Charge transfer with four strictly correlated electrons on 7 sites of a face-centred cubic lattice

A finite lattice model has four electrons, at most one per site. With coordinates in units of 1/√2, the sites are A (2,0,0), B (1,1,0), C (2,2,0), D (1,3,0), E (0,1,1), F (2,1,1), G (0,0,2). The softened Coulomb pair energy 120/√(r² + 2) is rounded to w = 69, 60, 54, 49, 45, 42, 40 at squared distances r² = 1, 2, 3, 4, 5, 6, 7. For 0 ≤ x ≤ 0.65 the mean occupations are ρ = A 0.6, B 0.5, C 0.35 + x, D 0.25 + x, E 0.7 − x, F 0.6, G 1 − x. A plan is a mixture of configurations (lists of occupied sites) with these means, and V(x) is the least mean repulsion of any plan.

The pair energies are
   B  C  D  E  F  G
A 69 60 45 54 69 49
B    69 60 69 69 54
C       69 54 69 42
D          54 54 40
E             60 69
F                54

Lower bounds. For a potential u on the sites, let c be the least of repulsion minus summed u over the 35 configurations. Averaging over a plan gives V(x) ≥ c + Σ u_i ρ_i(x), a line of slope u_C + u_D − u_E − u_G. Each u below is optimal at the stated x, and a configuration that attains c is in brackets.
1. At x = 0, u = (33, 53, 20, 0, 44, 47, 19) has c = 317 − 105 = 212 (ABDG) and Σuρ = 131.3 − 43x, so V ≥ 343.3 − 43x.
2. At x = 0.65, u = (43, 67, 67, 33, 31, 61, 0) has c = 372 − 210 = 162 (ABCD) and Σuρ = 149.3 + 69x, so V ≥ 311.3 + 69x.
3. Lines 1 and 2 cross at x ≈ 0.29, where u = (20, 46, 34, 8, 31, 34, 0) has c = 343 − 100 = 243 (ABCG) and Σuρ = 91 + 11x, so V ≥ 334 + 11x.
4. Lines 1 and 3 cross at x ≈ 0.17, where u = (33, 54, 26, 0, 39, 47, 13) has c = 343 − 126 = 217 (ABCG) and Σuρ = 124.4 − 26x, so V ≥ 341.4 − 26x.
5. Lines 2 and 3 cross at x ≈ 0.39, where u = (35, 61, 49, 23, 31, 49, 0) has c = 343 − 145 = 198 (ABCG) and Σuρ = 125.5 + 41x, so V ≥ 323.5 + 41x.
6. Lines 1 and 4 cross at x ≈ 0.11, where u = (33, 54, 26, 0, 44, 52, 18) has c = 390 − 183 = 207 (ABEF) and Σuρ = 135.9 − 36x, so V ≥ 342.9 − 36x.
7. Lines 2 and 5 cross at x ≈ 0.44, where u = (35, 61, 58, 32, 31, 58, 0) has c = 366 − 186 = 180 (ABDF) and Σuρ = 136.3 + 59x, so V ≥ 316.3 + 59x.
8. Lines 1 and 6 cross at x ≈ 0.06, where u = (33, 53, 26, 0, 44, 53, 19) has c = 364 − 158 = 206 (ABFG) and Σuρ = 137 − 37x, so V ≥ 343 − 37x.
9. Lines 2 and 7 cross at x = 0.5, where u = (38, 62, 62, 33, 31, 61, 0) has c = 366 − 194 = 172 (ABDF) and Σuρ = 142.05 + 64x, so V ≥ 314.05 + 64x.

Upper bounds. At both ends, and wherever the highest line changes, a plan attains it:
x = 0: 0.35 ACEG + 0.2 BDFG + 0.2 BEFG + 0.15 AEFG + 0.05 ABDG + 0.05 ABFG costs 0.35·328 + 0.2·331 + 0.2·375 + 0.15·355 + 0.05·317 + 0.05·364 = 343.3.
Lines 1 and 8, x = 0.3/6 = 0.05: 0.4 ACEG + 0.25 BDFG + 0.15 BEFG + 0.1 ABFG + 0.05 ADEF + 0.05 AEFG costs 0.4·328 + 0.25·331 + 0.15·375 + 0.1·364 + 0.05·336 + 0.05·355 = 341.15.
Lines 8 and 6, x = 0.1: 0.4 ACEG + 0.25 BDFG + 0.1 ABFG + 0.1 ADEF + 0.1 BEFG + 0.05 BCFG costs 0.4·328 + 0.25·331 + 0.1·364 + 0.1·336 + 0.1·375 + 0.05·357 = 339.3.
Lines 6 and 4, x = 1.5/10 = 0.15: 0.4 ACEG + 0.3 BDFG + 0.1 ADEF + 0.1 BCFG + 0.05 ABEF + 0.05 ABFG costs 0.4·328 + 0.3·331 + 0.1·336 + 0.1·357 + 0.05·390 + 0.05·364 = 337.5.
Lines 4 and 3, x = 7.4/37 = 0.2: 0.3 ACEG + 0.25 BDFG + 0.2 ADEF + 0.15 BCFG + 0.1 ABCG costs 0.3·328 + 0.25·331 + 0.2·336 + 0.15·357 + 0.1·343 = 336.2.
Lines 3 and 5, x = 10.5/30 = 0.35: 0.3 BCFG + 0.2 ADEF + 0.15 ACDE + 0.15 ACDG + 0.1 ABCG + 0.1 BDFG costs 0.3·357 + 0.2·336 + 0.15·336 + 0.15·305 + 0.1·343 + 0.1·331 = 337.85.
Lines 5 and 7, x = 7.2/18 = 0.4: 0.35 BCFG + 0.2 ACDE + 0.2 ACDG + 0.1 ABDF + 0.1 ADEF + 0.05 BDFG costs 0.35·357 + 0.2·336 + 0.2·305 + 0.1·366 + 0.1·336 + 0.05·331 = 339.9.
Lines 7 and 9, x = 2.25/5 = 0.45: 0.3 BCFG + 0.25 ACDE + 0.2 ABDF + 0.15 ACDG + 0.1 CDFG costs 0.3·357 + 0.25·336 + 0.2·366 + 0.15·305 + 0.1·328 = 342.85.
Lines 9 and 2, x = 2.75/5 = 0.55: 0.25 ACDG + 0.2 BCDF + 0.2 BCFG + 0.15 ACDE + 0.1 ABDF + 0.1 ACDF costs 0.25·305 + 0.2·390 + 0.2·357 + 0.15·336 + 0.1·366 + 0.1·366 = 349.25.
x = 0.65: 0.3 BCDF + 0.25 ACDG + 0.2 ACDF + 0.1 ABCD + 0.1 BCFG + 0.05 ACDE costs 0.3·390 + 0.25·305 + 0.2·366 + 0.1·372 + 0.1·357 + 0.05·336 = 356.15.
Mixing neighbouring plans attains it in between, so V is exact throughout. Its greatest sag below its end-to-end chord is 12.37, and relative to that the largest gap was 50% with 2 lines, 10% with 3 or 4, 5.2% with 5 or 6 and 2.0% with 7 or 8.

At a kink two potentials are optimal, so their difference stops a combination of counts n from fluctuating:
x | slope | in every optimal plan
0.05 | −43 → −37 | n(CF) = 1
0.1 | −37 → −36 | n(B) − n(FG) = −1
0.15 | −36 → −26 | n(EFG) = 2
0.2 | −26 → 11 | 21n(CD) + 5n(BE) = 26
0.35 | 11 → 41 | n(EG) = 1
0.4 | 41 → 59 | n(CDF) = 2
0.45 | 59 → 64 | 4n(C) + 3n(AF) + n(BD) = 8, and also n(ACF) = 2
0.55 | 64 → 69 | n(ABC) = 2
For any bias b between −26 and 11, V(x) − bx is least at x = 0.2.